A waveguide of width 4 with three bulges

x | 0 | 2 | 8 | 10 | 11 | 13 | 14 | 16 | 18 | 19 | 22 | 24
ceiling | 4 | 6 | 6 | 9 | 9 | 6 | 6 | 4 | 2 | 0 | −1 | −2
floor | 0 | 1 | 2 | 3 | 2 | 1 | −1 | −3 | −4 | −3 | −4 | −6

Two hard walls run straight between these heights, and level beyond them. Bound the eigenvalues λₙ of −∇² below the continuum.

Bounds are rounded outwards (lower ones down, upper ones up), and all levels with the potential V are rounded down. Gaps and percentages come from the printed numbers.

The continuum's edge is π²/16 = 0.6168503. A cross-section of width w costs at least V = π²/w², so the lowest level of −f″ + Vf is a lower bound. Trial states f(x) times the local transverse ground state instead see W = V + (π²(a² + ab + b²)/3 + (a − b)²/4)/w², where a and b are the floor's and ceiling's slopes. So every level of −f″ + Wf is an upper bound (Born–Huang).

x | w | a, b | Ww²
0 to 2 | 4 to 5 | 1/2, 1 | 19π²/12 + 1/16 = 15.69
2 to 8 | 5 to 4 | 1/6, 0 | 109π²/108 + 1/144 = 9.968
8 to 10 | 4 to 6 | 1/2, 3/2 | 25π²/12 + 1/4 = 20.81
10 to 11 | 6 to 7 | −1, 0 | 4π²/3 + 1/4 = 13.41
11 to 13 | 7 to 5 | −1/2, −3/2 | 25π²/12 + 1/4 = 20.81
13 to 14 | 5 to 7 | −2, 0 | 7π²/3 + 1 = 24.03
14 to 16 | 7 | −1, −1 | 2π² = 19.74
16 to 18 | 7 to 6 | −1/2, −1 | 19π²/12 + 1/16 = 15.69
18 to 19 | 6 to 3 | 1, −2 | 2π² + 9/4 = 21.99
19 to 22 | 3 | −1/3, −1/3 | 10π²/9 = 10.97
22 to 24 | 3 to 4 | −1, −1/2 | 19π²/12 + 1/16 = 15.69

At the energy edge − κ², the solution that decays on the left starts with f′/f = κ. By Sturm, a level lies lower exactly if f has a node or ends with f′/f < −κ. In unit steps, integrate with each step's least V at κ = 0.59, and with its largest W at κ = 0.08. The integration carries unrounded values.

to x | w there | least V | f′/f | largest W | f′/f
1 | 9/2 | 0.487 | 0.512 | 0.981 | 0.383
2 | 5 | 0.395 | 0.424 | 0.775 | 0.395
3 | 29/6 | 0.395 | 0.388 | 0.427 | 0.140
4 | 14/3 | 0.422 | 0.390 | 0.458 | −0.018
5 | 9/2 | 0.453 | 0.412 | 0.492 | −0.144
6 | 13/3 | 0.487 | 0.445 | 0.531 | −0.265
7 | 25/6 | 0.526 | 0.483 | 0.574 | −0.412
8 | 4 | 0.568 | 0.525 | 0.623 | −0.678
9 | 5 | 0.395 | 0.430 | 1.301 | −0.252
10 | 6 | 0.274 | 0.304 | 0.832 | −0.058
11 | 7 | 0.201 | 0.180 | 0.372 | −0.339
12 | 6 | 0.201 | 0.094 | 0.578 | −0.565
13 | 5 | 0.274 | 0.090 | 0.832 | −0.756
14 | 7 | 0.201 | 0.020 | 0.961 | −1.372
15 | 7 | 0.201 | −0.048 | 0.403 | node
16 | 7 | 0.201 | −0.123 | 0.403 | –
17 | 13/2 | 0.201 | −0.220 | 0.371 | –
18 | 6 | 0.234 | −0.328 | 0.436 | –
19 | 3 | 0.274 | −0.480 | 2.443 | –
20 | 3 | 1.097 | 0.284 | 1.218 | –
21 | 3 | 1.097 | 0.768 | 1.218 | –
22 | 3 | 1.097 | 0.885 | 1.218 | –
23 | 7/2 | 0.806 | 0.765 | 1.743 | –
24 | 4 | 0.617 | 0.639 | 1.281 | –

The first ends above −0.59 with no node, so no level is below 0.2687. The second has a node, so λ₁ ≤ 0.6105. These and finer steps give these levels, where with V only the first is a bound:

step | levels with V | with W
1 | 0.2750, 0.4353, 0.5176 | 0.60939
1/4 | 0.3000, 0.4624, 0.5355 | 0.5660, 0.5923
1/32 | 0.3085, 0.4717, 0.5414 | 0.5505, 0.5855

Cutting off a lead 1.5 widths down with a Robin wall of coefficient κ leaves a tail that costs at least its threshold minus κ². So λₙ is at least the smaller of that and the cut region's n-th level, which finite elements bound by Lehmann–Goerisch. The same functions, with tails that decay at the rate κ, give upper bounds. Binding is the edge minus the upper bound.

n | κ | lower | upper | binding/edge | gap/binding
1 | 0.3413 | 0.500300 | 0.500317 | 18.9% | 0.015%
2 | 0.2262 | 0.565648 | 0.565657 | 8.30% | 0.018%
3 | 0.02498 | 0.616197 | 0.616223 | 0.10% | 4.1%

Neumann cuts at x = 0 and 24 leave level 4 at or above 0.7801, so exactly three levels lie below the edge. Of the binding energies of the first two, in steps of 1/32, V gives 265% and 284%, and W gives 57% and 61%.